Carrying a lower bound's operators from one geometry to the next: the π and unpaired electrons of the triplet [CH]=C(C)[O] with its H5–C1–C2–O dihedral at 0°

The triplet C₃H₄O (SMILES [CH]=C(C)[O], with its heavy atoms numbered from the left), with its H5–C1–C2–O dihedral at 0°. Bond lengths in Å: C2–O 1.24. We keep 4 electrons in 4 localized ROHF/cc-pVDZ orbitals of the triplet, and freeze the other 26. Filled in the mean field: 1 = π(C2–O). Half filled: 2 = sp(C1), 3 = p(C1). Empty: 4 = π*(C2–O).

Let a_p and b_p remove an up and a down electron from orbital p, and E_pq = a_p†a_q + b_p†b_q. Then H = Σ h_pq E_pq + ½ Σ (pq|rs) (E_pq E_rs − δ_qr E_ps) is defined by these rounded integrals, with h_pq = h_qp and (pq|rs) = (qp|rs) = (rs|pq). Any others are set to zero. That can drop small repulsion integrals. With that and the rounding, this H is only a model of the active space. Energies are in millihartree.
h11 = −1615, h22 = −1438, h33 = −1418, h44 = −1180, h13 = −21, h14 = 22, h34 = −39
(11|11) = 561, (11|22) = 254, (11|33) = 302, (11|44) = 485, (22|22) = 603, (22|33) = 476, (22|44) = 315, (33|33) = 498, (33|44) = 350, (44|44) = 529
(12|12) = 2, (13|13) = 46, (14|14) = 126, (23|23) = 36, (24|24) = 9, (34|34) = 58
(11|13) = −76, (11|14) = −64, (11|34) = 82, (22|13) = 51, (22|14) = 16, (22|34) = −83, (33|13) = 46, (33|14) = 7, (33|34) = −71, (44|13) = −17, (44|14) = 39, (44|34) = 52
(12|23) = 5, (12|24) = −2, (13|14) = 56, (13|34) = −36, (14|34) = −16, (23|24) = −14

E₀ is the lowest energy of this finite-basis H for 4 electrons with total spin 1. ⟨H⟩ is linear in the moments γ_pq = ⟨E_pq⟩ and Γ(pq|rs) = ⟨E_pq E_rs⟩ − δ_qr γ_ps, the spin-free one- and two-electron reduced density matrices (RDMs). As H is real, we can take the state to be real, with γ_pq = γ_qp and Γ(pq|rs) = Γ(rs|pq) = Γ(qp|sr). Minimizing ⟨H⟩ over all values of the moments that meet a chosen set of necessary conditions is a semidefinite program, and gives a lower bound (the variational 2-RDM method, or bootstrap).

Our operators are the excitations E_pq, the triplet excitations M_pq = √6 b_p†a_q, the singlet pairs S_pq = b_q a_p + b_p a_q, the triplet pairs T_pq = √6 a_q a_p, the hole pairs S† and T†, and c_p = √2 a_p and c†. The square roots only clear fractions. Averaging a state over all directions of its spin leaves γ and Γ unchanged, so we always do so, for trial states too. Then γ and Γ determine the averages of our operators' products, through ⟨a_p†a_q⟩ = γ_pq/2, ⟨a_p†b_r†b_s a_q⟩ = [2Γ(pq|rs) + Γ(ps|rq)]/6 and ⟨a_p†a_r†a_s a_q⟩ = [Γ(pq|rs) − Γ(ps|rq)]/6, and the same with a and b exchanged.

The N-representability conditions that we impose are:
- Sum rules, two for the number of electrons and one for the total spin: Σ γ_pp = 4, Σ_r Γ(pq|rr) = 3γ_pq and Σ Γ(pq|qp) = −4.
- The square O†O has ⟨O†O⟩ ≥ 0 for every real combination O of the operators in a chosen basis, so that their moment matrix ⟨A†B⟩ is positive semidefinite. It has a block for each type of operator, and the constant 1 counts as type E. Complete blocks give the P (S, T), Q (S†, T†) and G (E, M) conditions.

For a cubic operator O, the three-body terms cancel in the anticommutator {O†, O} = O†O + OO†, which we take as its square. So ⟨{O†, O}⟩ ≥ 0 is one more condition on the same moments (Erdahl). Cubic operators in the basis get blocks of their own, with entries ⟨{A†, B}⟩. The blocks Ec and Ma hold the products E_pq c_r (spin 1/2) and M_pq a_r (spin 3/2), and if complete they give the T2 condition. Sc and Ta hold S_pq c_r (spin 1/2) and T_pq a_r (spin 3/2), and give T1. Not all are independent, as S_pq c_r + S_qr c_p + S_rp c_q = 0.

This H is small enough to diagonalize, so we do that first. To make a trial state, we take the main kets of the exact lowest state, and optimize and round their amplitudes. This trial state, which we don't normalize, gives an upper bound. In its kets, pq creates the singlet pair a_p†b_q† + a_q†b_p†, pp creates a_p†b_p†, and a lone p creates a_p†.
ψ = 200|11 2 3⟩ − 28|44 2 3⟩ + 22|34 1 2⟩ + 15|33 1 2⟩ + 15|33 2 4⟩ − 5|14 2 3⟩ + 3|23 1 4⟩ + 3|44 1 2⟩
Its energy is U ≈ −4048.391, and its correlation energy, counted from its first ket, is 27. The orbitals hold 1.93, 1.00, 1.01 and 0.06 electrons. By the gap we mean U minus the lower bound, and by a gain or loss a rise or fall of the lower bound. We also use E₀ to judge our progress and decide when to stop.

We start with every linear and quadratic operator in the basis. The bound is then −4050.616.

At each step we look for single operators or small groups that would rule out the current minimizer, and shortlist them, mainly by cheap estimates that use ψ. We try each candidate by solving again, and keep the one that raises the bound most per operator. Those that we show or work through are picked afterwards: the winner, and a sample that favours large gains and violations. Choices are made before rounding, and ties or very near ties are broken arbitrarily. Gains, losses and computed bounds follow from the rounded gaps, so a very small gain or loss shows as zero. Moments, matrix entries, weights and other diagnostics are each rounded from unrounded values, so they can disagree in the last digits, or show as zero when small. Numbers are computed in floating point unless they are called proved. Proved bounds are rounded outwards, and the windows between them come from the printed numbers, as do percentages. By the minimizer we mean the optimal moments, taken near their analytic centre if they aren't unique.

In tables, O combines the new operators, and perhaps some already in the basis, so that its square has a negative average at the minimizer.

Steps 1 to 3, showing only what we keep:
step | gap | add | O | ⟨{O†, O}⟩ | in ψ | gain
1 | 2.225 | T13a4 | T13a4 | −0.045 | 0.0009 | 0.793
2 | 1.432 | S22c1 | S22c1 | −0.029 | 0 | 0.079
3 | 1.353 | S11c3, S13c4, S33c4, S34c1, S44c3 | S13c4 − 0.7 S34c1 + 0.6 S33c4 − 0.2 S11c3 + 0.1 S44c3 | −0.073 | 0.0082 | 0.529

With 7 operators added, the gap is 0.824. We stop here, because the gap is small enough. Complete blocks would leave 0.010. We try removing each cubic operator in turn, but drop none.

The dual solution is a certificate: it writes ⟨H⟩ as the bound plus nonnegative terms, such as weighted squares. A term's slack is its value in ψ, so the slacks add up to the gap and show where the bound, or ψ, falls short. In a tight certificate, an operator's square can therefore have a large weight only if the operator nearly annihilates ψ. A certificate's split into squares isn't unique, so squares that we quote in different places can come from different splits.

The sum-of-squares certificate for the conditions that we chose, rounded to rational numbers and verified in exact arithmetic, proves E₀ ≥ −4049.215. These are some of its main squares:
weight | operator | slack
181 | E44 + 0.97 E11 + 0.56 E34 − 1.97 + … | 0.02
76 | M14 − 0.14 M41 + 0.1 M33 + 0.1 M13 + … | 0.24
15 | S13c4 − 0.61 S34c1 + 0.18 S22c1 − 0.11 S11c3 + … | 0.01
6.8 | S33c4 − 0.88 S34c1 − 0.16 S11c3 + 0.15 S22c1 + … | 0.01
To see why M14 and M41 go together, note that M14|44 2 3⟩ = −M41|11 2 3⟩. These kets have amplitudes −28 and 200 in ψ, so they cancel in M14 − 0.14 M41. Its square averages to 0.047 in ψ, against 0.16 for M14 alone.
Note that S13c4|34 1 2⟩ = 0.5 S11c3|11 2 3⟩ and S13c4|14 2 3⟩ = −0.5 S11c3|11 2 3⟩. In ψ, |34 1 2⟩, |14 2 3⟩ and |11 2 3⟩ have amplitudes 22, −5 and 200, so they cancel in S13c4 − 0.068 S11c3. Its square averages to 0.010 in ψ, against 0.027 for S13c4 alone.
Note that S33c4|33 2 4⟩ = S11c3|11 2 3⟩. These kets have amplitudes 15 and 200 in ψ, so they cancel in S33c4 − 0.075 S11c3. Its square averages to 0.00042 in ψ, against 0.021 for S33c4 alone.

With the trial state, we have proved −4049.215 ≤ E₀ ≤ −4048.390, a window of 0.825, or 3.1% of ψ's correlation energy. Our earlier diagonalization gave E₀ ≈ −4048.401, so the lower bound is off by 0.814 and the upper by 0.011.

The next geometry: the π and unpaired electrons of the triplet [CH]=C(C)[O] with its H5–C1–C2–O dihedral at 65°. We number each geometry's orbitals to match the last as well as we can, by their names, integrals and mean-field density, and carry each operator over by those numbers. H now has these integrals:
h11 = −1605, h22 = −1458, h33 = −1399, h44 = −1191, h12 = 28, h13 = −7, h14 = 24, h23 = 4, h24 = 28, h34 = −13
(11|11) = 566, (11|22) = 268, (11|33) = 269, (11|44) = 503, (22|22) = 575, (22|33) = 494, (22|44) = 312, (33|33) = 549, (33|44) = 311, (44|44) = 549
(12|12) = 24, (13|13) = 6, (14|14) = 138, (23|23) = 41, (24|24) = 30, (34|34) = 10
(11|12) = 57, (11|13) = −22, (11|14) = −76, (11|23) = −11, (11|24) = −55, (11|34) = 28, (22|12) = −46, (22|13) = 14, (22|14) = 18, (22|23) = 9, (22|24) = 67, (22|34) = −26, (33|12) = −38, (33|13) = 15, (33|14) = 22, (33|23) = 11, (33|24) = 47, (33|34) = −32, (44|12) = 22, (44|13) = −6, (44|14) = 28, (44|23) = −9, (44|24) = −38, (44|34) = 23
(12|13) = −9, (12|14) = −40, (12|24) = −19, (12|34) = 9, (13|14) = 19, (13|23) = −5, (13|24) = 7, (13|34) = −5, (14|23) = 3, (14|24) = 17, (14|34) = −6, (23|34) = 5, (24|34) = −12

As before, we first diagonalize H and make a trial state:
ψ = 500|11 2 3⟩ − 77|44 2 3⟩ + 30|22 3 4⟩ − 30|24 1 3⟩ + 24|22 1 3⟩ + 14|22 1 4⟩ + 14|33 2 4⟩ + 11|34 1 2⟩ + 10|33 1 2⟩ + 10|44 1 3⟩ − 9|33 1 4⟩ − 5|14 2 3⟩ + 3|44 1 2⟩
Its energy is U ≈ −4031.248, and its correlation energy, counted from its first ket, is 27. The orbitals hold 1.93, 1.01, 1.00 and 0.06 electrons.

With the same 7 cubic operators, the bound is −4032.340 and the gap is 1.092. This is what removing some of them would lose, for the last H and for this one:
operator | loss before | loss now
S11c3 | 0.327 | 0.037
S13c4 | 0.283 | 0.163
S22c1 | 0.097 | 0.039
S33c4 | 0.109 | 0.003
S34c1 | 0.222 | 0.173
S44c3 | 0.304 | 0.043
T13a4 | 0.964 | 0.000

If a square averages to −v at the minimizer, forcing it up to zero should raise the bound by about kv²/2, where k is its stiffness. A new operator often gains more than that, since it allows other squares too. One extra solve gives the stiffness of every square: 1/k = gᵀ(∇²Φ)⁻¹g, where g is the gradient of that average with respect to the independent moments, and Φ = −μ Σ log det is the interior-point solver's barrier, summed over the blocks and scalar inequalities, at the central path's point with μ = gap/200.

Step 1. The gap is 1.092. We try 29 candidates, and show 9.
Terms with most slack, taking at most one from each block: the square of M14 − 0.16 M41 − 0.14 M11 − 0.08 M12 + … with weight 104 has 0.33; the square of S44 + 0.98 S14 − 0.48 S24 + 0.25 S34 + … with weight 17 has 0.19; the square of E11 + 0.96 E44 + 0.59 E12 − 1.45 + … with weight 42 has 0.18.
(a) The minimizer has Γ(24|43) = −0.028 (−0.005 in ψ; coefficient −24 in ⟨H⟩, counting every term with this moment) and γ44 = 0.065 (0.061 in ψ). For A = T12a4 and B = T13a4,
⟨{A†, A}⟩ = 6 − 3γ11 − 3γ22 − 3γ44 + Γ(11|22) + Γ(11|44) − Γ(12|21) − Γ(14|41) + Γ(22|44) − Γ(24|42) = 0.010
⟨{A†, B}⟩ = −3γ23 + Γ(11|23) − Γ(12|31) + Γ(23|44) − Γ(24|43) = 0.049, ⟨{B†, B}⟩ = 6 − 3γ11 − 3γ33 − 3γ44 + Γ(11|33) + Γ(11|44) − Γ(13|31) − Γ(14|41) + Γ(33|44) − Γ(34|43) = 0.02
So O = A − 0.9B has ⟨{O†, O}⟩ = −0.062, against 0.0065 in ψ.
Adding T12a4 would give the enlarged matrix the lowest eigenvalue −0.033, whose eigenvector's square has stiffness 640, which suggests a gain of 0.35. It gains 0.240.
(b) The minimizer has Γ(12|31) = −0.014 (−0.003 in ψ; coefficient −18 in ⟨H⟩) and Γ(11|23) = −0.012 (0.000 in ψ; coefficient −22 in ⟨H⟩). For A = S12c4 and B = S13c4,
⟨{A†, A}⟩ = 4 − 2γ11 − 2γ22 − 2γ44 + 2Γ(11|22) + Γ(11|44) + 2Γ(12|21) + Γ(22|44) = −0.02
⟨{A†, B}⟩ = −2γ23 + 2Γ(11|23) + 2Γ(12|31) + Γ(23|44) = −0.037, ⟨{B†, B}⟩ = 4 − 2γ11 − 2γ33 − 2γ44 + 2Γ(11|33) + Γ(11|44) + 2Γ(13|31) + Γ(33|44) = 0.00
So O = A + 0.8B has ⟨{O†, O}⟩ = −0.079, against 0.011 in ψ.
Adding S12c4 would give eigenvalue −0.060 and stiffness 400, so we expect 0.72. It gains 0.298.
(c) The minimizer has Γ(11|33) = 1.917 (1.933 in ψ) and Γ(24|43) = −0.028 (−0.005 in ψ; coefficient −24 in ⟨H⟩). For A = S13c4 and B = S24c1,
⟨{A†, A}⟩ = 4 − 2γ11 − 2γ33 − 2γ44 + 2Γ(11|33) + Γ(11|44) + 2Γ(13|31) + Γ(33|44) = 0.004
⟨{A†, B}⟩ = γ23 − Γ(11|23) − Γ(12|31) − Γ(23|44) − Γ(24|43) = 0.042, ⟨{B†, B}⟩ = 4 − 2γ11 − 2γ22 − 2γ44 + Γ(11|22) + Γ(11|44) + 2Γ(22|44) + 2Γ(24|42) = 0.04
So O = A − 0.7B has ⟨{O†, O}⟩ = −0.035, against 0.013 in ψ.
Adding S24c1 would give eigenvalue −0.039 and stiffness 280, so we expect 0.21. It gains 0.191.
Gains from other candidates: E21c4, E24c1 and E31c4 → 0.168; E21c4 and E31c4 → 0.161; E21c4 and E34c1 → 0.199; M42a4 and M43a4 → 0.121; S11c4 → 0.005; S23c4 → 0.055.
We keep S12c4, which takes three electrons from π(C2–O), sp(C1) and π*(C2–O). Since S12c4 takes an electron from the nearly empty π*(C2–O), and its adjoint puts an electron into the nearly full π(C2–O), both nearly annihilate ψ, and its square averages to only 0.011 there. The new certificate has S12c4 in the square of S34c1 − 0.86 S12c4 + 0.09 S13c4 + 0.07 S33c4 + …, with weight 6.3, and its cross terms with S12c4 supply −3.2 of the coefficient −10 of Γ(13|23) in ⟨H⟩.

Step 2. The gap is 0.794. We try 27 candidates, and show 13.
Terms with most slack: the square of M14 − 0.16 M41 − 0.13 M11 − 0.09 M12 + … with weight 104 has 0.32; the square of S44 − 0.79 S24 + 0.31 S34 + 0.28 S14 + … with weight 15 has 0.19.
(a) The minimizer has Γ(12|21) = −0.973 (−0.968 in ψ; coefficient 24 in ⟨H⟩) and γ44 = 0.065 (0.061 in ψ). For A = S12c4, B = S13c4, C = S34c1 and D = S11c2,
⟨{A†, A}⟩ = 4 − 2γ11 − 2γ22 − 2γ44 + 2Γ(11|22) + Γ(11|44) + 2Γ(12|21) + Γ(22|44) = 0.0088
⟨{A†, B}⟩ = −2γ23 + 2Γ(11|23) + 2Γ(12|31) + Γ(23|44) = −0.0011, ⟨{B†, B}⟩ = 4 − 2γ11 − 2γ33 − 2γ44 + 2Γ(11|33) + Γ(11|44) + 2Γ(13|31) + Γ(33|44) = 0.002
⟨{A†, C}⟩ = γ23 − Γ(11|23) − Γ(12|31) − Γ(23|44) − Γ(24|43) = 0.0105, ⟨{B†, C}⟩ = −2 + γ11 + γ33 + γ44 − Γ(11|33) − Γ(13|31) + Γ(14|41) − Γ(33|44) − Γ(34|43) = −0.005, ⟨{C†, C}⟩ = 4 − 2γ11 − 2γ33 − 2γ44 + Γ(11|33) + Γ(11|44) + 2Γ(33|44) + 2Γ(34|43) = 0.021
⟨{A†, D}⟩ = 2γ14 − 2Γ(11|14) + 2Γ(12|24) = 0.196, ⟨{B†, D}⟩ = 2Γ(13|24) = −0.065, ⟨{C†, D}⟩ = −2Γ(13|24) − 2Γ(14|23) = 0.06, ⟨{D†, D}⟩ = 8 − 8γ11 − 4γ22 + 4Γ(11|11) + 4Γ(11|22) = 3.98
So O = A − 0.6B − 0.4C − 0.05D has ⟨{O†, O}⟩ = −0.0078, against 0.0046 in ψ.
Adding S11c2 would give eigenvalue −0.0062 and stiffness 1600, so we expect 0.031. It gains 0.035.
(b) The minimizer has Γ(22|44) = 0.056 (0.064 in ψ) and γ44 = 0.065 (0.061 in ψ). For A = S22c4,
⟨{A†, A}⟩ = 8 − 8γ22 − 4γ44 + 4Γ(22|22) + 4Γ(22|44) = −0.029
So O = A has ⟨{O†, O}⟩ = −0.029, against 0.018 in ψ.
Adding S22c4 would give eigenvalue −0.031 and stiffness 86, so we expect 0.041. It gains 0.037.
(c) The minimizer has Γ(11|33) = 1.917 (1.933 in ψ). For A = S33c1,
⟨{A†, A}⟩ = 8 − 4γ11 − 8γ33 + 4Γ(11|33) + 4Γ(33|33) = −0.035
So O = A has ⟨{O†, O}⟩ = −0.035, against 0.0059 in ψ.
Adding S33c1 would give eigenvalue −0.037 and stiffness 85, so we expect 0.058. It gains 0.064.
Gains from other candidates: E23c1 → 0.006; E32c4 → 0.018; E43c3 → 0.021; M42a4 and M43a4 → 0.001; S14c2 → 0.046; S22c3 → 0.008; S24c1 → 0.046; S24c3 → 0.025; S34c2 → 0.024; T12a4 → 0.005.
We keep S33c1, which takes three electrons from π(C2–O) and p(C1). The new certificate has S33c1 in the square of S33c1 + 0.67 S13c4 − 0.31 S12c4 − 0.24 S33c4 + …, with weight 4.0, and its cross terms with S33c1 supply 7.8 of the coefficient 48 of γ14 in ⟨H⟩.

With 2 operators added, the gap is 0.730. We stop here, because the gap is small enough. Complete blocks would leave 0.011. We try removing each cubic operator in turn, and drop S22c1, S33c4 and T13a4, which add little. The gap is then 0.752.

The sum-of-squares certificate for the conditions that we chose, rounded to rational numbers and verified in exact arithmetic, proves E₀ ≥ −4032.000. These are some of its main squares:
weight | operator | slack
178 | E44 + 0.99 E11 − 0.38 E24 − 1.9 + … | 0.04
106 | M14 − 0.16 M41 − 0.11 M11 − 0.1 M12 + … | 0.33
100 | S14† − 0.6 S11† − 0.45 S12† + 0.18 S13† + … | 0.003
7.7 | S34c1 − 0.69 S12c4 + 0.16 S33c1 + 0.03 S11c3 + … | 0.03
Note that S34c1|24 1 3⟩ = 0.5 S11c3|11 2 3⟩ and S34c1|34 1 2⟩ = −S11c3|11 2 3⟩. In ψ, |24 1 3⟩, |34 1 2⟩ and |11 2 3⟩ have amplitudes −30, 11 and 500, so they cancel in S34c1 + 0.052 S11c3. Its square averages to 0.0091 in ψ, against 0.021 for S34c1 alone.

With the trial state, we have proved −4032.000 ≤ E₀ ≤ −4031.248, a window of 0.752, or 2.8% of ψ's correlation energy. Our earlier diagonalization gave E₀ ≈ −4031.258, so the lower bound is off by 0.742 and the upper by 0.010.

The next geometry: the π and unpaired electrons of the triplet [CH]=C(C)[O] with its H5–C1–C2–O dihedral at 80°. H now has these integrals:
h11 = −1604, h22 = −1463, h33 = −1399, h44 = −1194, h12 = 29, h13 = −3, h14 = 25, h23 = 6, h24 = 28, h34 = −5
(11|11) = 566, (11|22) = 268, (11|33) = 267, (11|44) = 506, (22|22) = 577, (22|33) = 497, (22|44) = 309, (33|33) = 554, (33|44) = 306, (44|44) = 553
(12|12) = 24, (13|13) = 3, (14|14) = 141, (23|23) = 42, (24|24) = 29, (34|34) = 4
(11|12) = 57, (11|13) = −7, (11|14) = −78, (11|23) = −6, (11|24) = −56, (11|34) = 11, (22|12) = −47, (22|13) = 5, (22|14) = 19, (22|23) = 2, (22|24) = 68, (22|34) = −10, (33|12) = −39, (33|13) = 5, (33|14) = 23, (33|23) = 3, (33|24) = 49, (33|34) = −13, (44|12) = 23, (44|13) = −2, (44|14) = 26, (44|23) = −4, (44|24) = −39, (44|34) = 9
(12|13) = −3, (12|14) = −41, (12|24) = −19, (12|34) = 3, (13|14) = 7, (13|23) = −5, (13|24) = 3, (13|34) = −2, (14|23) = 2, (14|24) = 18, (14|34) = −2, (23|34) = 7, (24|34) = −4

As before, we first diagonalize H and make a trial state:
ψ = 500|11 2 3⟩ − 79|44 2 3⟩ + 31|22 3 4⟩ − 28|24 1 3⟩ + 20|22 1 3⟩ + 12|44 1 3⟩ + 6|34 1 2⟩ + 5|22 1 4⟩ + 5|33 2 4⟩ − 4|33 1 4⟩ − 3|11 3 4⟩ + 3|33 1 2⟩
Its energy is U ≈ −4033.294, and its correlation energy, counted from its first ket, is 27. The orbitals hold 1.93, 1.00, 1.00 and 0.06 electrons, each rounded separately.

With the same 6 cubic operators, the bound is −4033.841 and the gap is 0.547. This is what removing some of them would lose, for the last H and for this one:
operator | loss before | loss now
S11c3 | 0.033 | 0.019
S12c4 | 0.288 | 0.064
S13c4 | 0.302 | 0.330
S33c1 | 0.051 | 0.090
S34c1 | 0.271 | 0.230
S44c3 | 0.034 | 0.019

We add nothing here, because the gap is small enough. Complete blocks would leave 0.016. We try removing each cubic operator in turn, but drop none.

The sum-of-squares certificate for the conditions that we chose, rounded to rational numbers and verified in exact arithmetic, proves E₀ ≥ −4033.841. These are some of its main squares:
weight | operator | slack
169 | E44 + E11 − 0.43 E24 − 1.89 + … | 0.03
108 | M14 − 0.16 M41 − 0.11 M11 − 0.11 M12 + … | 0.26
98 | S14† − 0.55 S11† − 0.46 S12† + 0.08 S22† + … | 0.01
15 | S11† + 0.5 S22† + 0.19 S33† + 0.16 S44† + … | 0.01
The sum E11 + E44 counts the electrons in π(C2–O) and π*(C2–O) together, and that number fluctuates much less than its parts: its variance is 0.0059 in ψ, against 0.11 for E44 alone.

With the trial state, we have proved −4033.841 ≤ E₀ ≤ −4033.294, a window of 0.547, or 2.0% of ψ's correlation energy. Our earlier diagonalization gave E₀ ≈ −4033.310, so the lower bound is off by 0.531 and the upper by 0.016.

Here is a summary, with the gap that each H has if we give it the final basis, or complete blocks:
H5–C1–C2–O in degrees | gap at first | added | dropped | kept | gap then | with the final basis | with complete blocks
0 | 2.225 | 7 | 0 | 7 | 0.824 | 1.674 | 0.010
65 | 1.092 | 2 | 3 | 6 | 0.752 | 0.752 | 0.011
80 | 0.547 | 0 | 0 | 6 | 0.547 | 0.547 | 0.016